Is there a gap in a four-state chain with the moves 11 ↔ 20 and 23 ↔ 32?

Each site of an infinite chain has the states |0⟩, |1⟩, |2⟩, |3⟩, and H = Σhᵢ, where hᵢ acts on 2 consecutive sites as P₁ + P₂, with orthogonal projectors on
P₁: 3|11⟩ − |20⟩
P₂: 3|23⟩ + 2|32⟩
Bound Δ, the infimum of the positive spectrum over all finite defects and domain walls between zero-energy states.

All bounds are rounded outwards (lower ones down, upper ones up). The percentage width comes from the printed bounds.

The moves conserve the counts N(1) + 2N(2) and N(3). Up to period 3, the repeating patterns on which no term acts are 0, 2, 3, 01, 03, 12, 13, 001, 003, 013, 021, 031, 033, 122 and 133.

Upper bounds. H maps a finite defect in such patterns only to other shapes and positions of it, and any positive level among these is at least Δ (z is the Bloch phase per step, tried at ±1). A search of hundreds of defects for low levels gave these examples:
- …222 3 222… only hops, in steps of 1. On it 13H = 13 + 6z + 6z⁻¹. At z = −1 this is 1/13.
- …222 02 000…, …222 112 000…, …222 011 000…, …222 1111 000… and …222 1201 000… form a closed class, which stays in place. On it 10H = [[2,−3,−3,0,0], [−3,10,0,−3,0], [−3,0,10,−3,0], [0,−3,−3,27,−3], [0,0,0,−3,1]]. Here there is 1 zero mode, and the next level is at most 0.07024, a root of 500x³ − 2000x² + 1690x − 109.
- …222 0112 000… belongs to a closed class of 13 shapes, which stays in place. Here there is 1 zero mode, and the next level is at most 0.04562.

On 3 sites, h₁+h₂ splits the strings on which it acts into connected classes:
011 020 (and 7 more with this spectrum): [[9,−3], [−3,1]]/10, eigenvalues 0, 1
111 120 201: [[18,−3,−3], [−3,1,0], [−3,0,1]]/10, eigenvalues 0, 1/10, 19/10
223 232 322 (and 1 more with this spectrum): [[9,6,0], [6,13,6], [0,6,4]]/13, eigenvalues 0, 7/13, 19/13
230 311 320: [[90,0,60], [0,117,−39], [60,−39,53]]/130, characteristic polynomial x(65x² − 130x + 63), eigenvalues 0, (65 − √130)/65, (65 + √130)/65

Lower bounds. Let εₘ be the least nonzero level of m consecutive terms with open ends. Terms more than 1 apart commute, so their products are ≥ 0, and ‖h‖ ≤ 1. Squaring the block and adding its translates, as Knabe did, then gives Δ ≥ (mεₘ − 1)/(m − 1), which no length below makes positive. More flexibly, a semidefinite program makes Σᵢⱼhᵢhⱼ/(m − |i − j|) − γΣhᵢ/m + Y⊗1 − 1⊗Y ≥ 0 on the block, where Y acts on the excited states of m − 1 terms, within each class of strings that they connect. Over all translates Y cancels and only distant products are missing, so H² ≥ γH and Δ ≥ γ.
m | largest matrix | εₘ ≥ | in the class of | unknowns in Y | γ | seconds
2 | 3 | 1/10 | 111 | 2 | fails (≈ −0.80) | 0.02
3 | 6 | 0.0702 | 1111 | 20 | fails (≈ −0.10) | 0.06
4 | 10 | 0.0558 | 11111 | 145 | 0.0169 | 1
5 | 20 | 0.0456 | 111111 | 927 | 0.0169 | 6

What mattered at m = 5. Each version of that inequality is limited by a worst block state (uncertified), whose products at distance 0, 1, … add up to about the best γ, in units of its energy. With Y = 0 it has 1, 24, 31, 25, 19% of its energy on successive terms, whereas Y forces equal shares.
version | % of its energy in the leading parts of h | products by distance | γ
Y = 0 | P₁: 99, P₂: 1 | 1.000, −1.241, 0.080, 0.001, 0.0002 | none
no products beyond distance 1 | P₁: 100 | 1.000, −1.303 | none
full | P₁: 100 | 1.0000, −1.1258, 0.1427, ≈0, ≈0 | 0.0169

So 0.0169 ≤ Δ ≤ 0.04562, a width of 63% of the upper bound.